Hydrogen in a lens-shaped cavity

Hard paraboloids keep an electron to r + z < 3 and r − z < 4, with H = −½∇² − 1/r, in atomic units. Enclose E, the lowest level with L_z = 0, in the 3D continuum.

Bounds are rounded outwards (lower ones down, upper ones up), as are the least and greatest ratios before they are added. Gaps come from the printed numbers.

The cavity runs from z = −2 to 1.5, so the free atom gives E ≥ −0.5. The ball of radius 1.5 about the nucleus fits inside, so a local-energy bound in it gives E ≤ 0.4371. The ball of radius 3.5 contains the cavity, so a local-energy bound in it gives E ≥ −0.4644.

With ξ = r + z, η = r − z and ψ = f(ξ)g(η), r(H − ε)ψ/ψ = α(ξ) + β(η) − 1, where
  αf = −ξf″ − f′ − ½εξf,
  βg = −ηg″ − g′ − ½εηg.
For positive f and g that vanish at the wall, min α + min β ≥ 1 proves E ≥ ε, and max α + max β ≤ 1 proves E ≤ ε, since (H − ε)ψ/ψ then has one sign (Barta). Put ξ = 3t in f and η = 4t in g, with derivatives in t from now on. When a quotient's numerator and denominator are expanded in t^j(1 − t)^(n − j), it is a weighted mean of the ratios of their coefficients.

At ε = −0.24:
  15αf = −5t f″ − 5f′ + 5.4t f, and a finite α needs f″(1) = −f′(1),
  f = (1 − t)(18 − 12t + 5t² − t³) = 18 − 30t + 17t² − 6t³ + t⁴,
  α = (150 − 92.8t + 15.2t² + 27t³ − 5.4t⁴)/[15(18 − 12t + 5t² − t³)],
  with ratios 150/270 ≈ 0.5556, 507.2/900 ≈ 0.5636, 636.8/1155 ≈ 0.5513, 379/675 ≈ 0.5615, 94/150 ≈ 0.6267.
  βg = −0.25t g″ − 0.25g′ + 0.48t g, and a finite β needs g″(1) = −g′(1),
  g = (1 − t)(36 − 31t + 18t² − 6t³ + t⁴) = 36 − 67t + 49t² − 24t³ + 7t⁴ − t⁵,
  β = (16.75 − 14.97t + 6.87t² + 2.39t³ − 2.88t⁴ + 0.48t⁵)/(36 − 31t + 18t² − 6t³ + t⁴),
  with ratios 16.75/36 ≈ 0.4653, 68.78/149 ≈ 0.4616, 114.49/254 ≈ 0.4507, 100.68/222 ≈ 0.4535, 46.38/99 ≈ 0.4685, 8.64/18 ≈ 0.4800.
Since 0.551 + 0.450 > 1, E ≥ −0.24.

At ε = −0.18:
  3αf = −t f″ − f′ + 0.81t f,
  f = (1 − t)(25 − 16t + 6t² − t³) = 25 − 41t + 22t² − 7t³ + t⁴,
  α = (41 − 26.75t + 3.04t² + 4.86t³ − 0.81t⁴)/[3(25 − 16t + 6t² − t³)],
  with ratios 41/75 ≈ 0.5467, 137.25/252 ≈ 0.5446, 168.79/324 ≈ 0.5210, 94.69/189 ≈ 0.5010, 21.34/42 ≈ 0.5081.
  βg = −0.25t g″ − 0.25g′ + 0.36t g,
  g = (1 − t)(34 − 25t + 11t² − 2t³) = 34 − 59t + 36t² − 13t³ + 2t⁴,
  β = (14.75 − 9.01t − t² + 3.96t³ − 0.72t⁴)/(34 − 25t + 11t² − 2t³),
  with ratios 14.75/34 ≈ 0.4338, 49.99/111 ≈ 0.4504, 60.47/140 ≈ 0.4319, 33.93/81 ≈ 0.4189, 7.98/18 ≈ 0.4433.
Since 0.547 + 0.451 < 1, E ≤ −0.18.

Polynomials fitted to flatten α and β do better, and are checked exactly. Numerical solutions guide the fits and each ε. The ranges are taken at ε ≈ E, and gaps are relative to the free level's binding 1/2. Degree 2 gave no enclosure.
degree | range of α | range of β | lower | upper | relative gap | seconds
3 | 0.062 | 0.082 | −0.47 | −0.10 | 0.74 | 0.2
4 | 0.0071 | 0.013 | −0.232 | −0.200 | 0.064 | 0.1
6 | 2.2e-5 | 6.9e-5 | −0.21177 | −0.21163 | 2.8e-4 | 0.1
8 | 3.3e-8 | 1.8e-7 | −0.21169164 | −0.21169133 | 6.2e-7 | 0.1
α and β approach the separation constants 0.5497 and 0.4503 (uncertified).

Varying the limit on r + z:
limit on r + z | lower | upper
2.1 | 0.07429 | 0.07430
2.7 | −0.14401 | −0.14400
3 | −0.21170 | −0.21169
4.2 | −0.35165 | −0.35164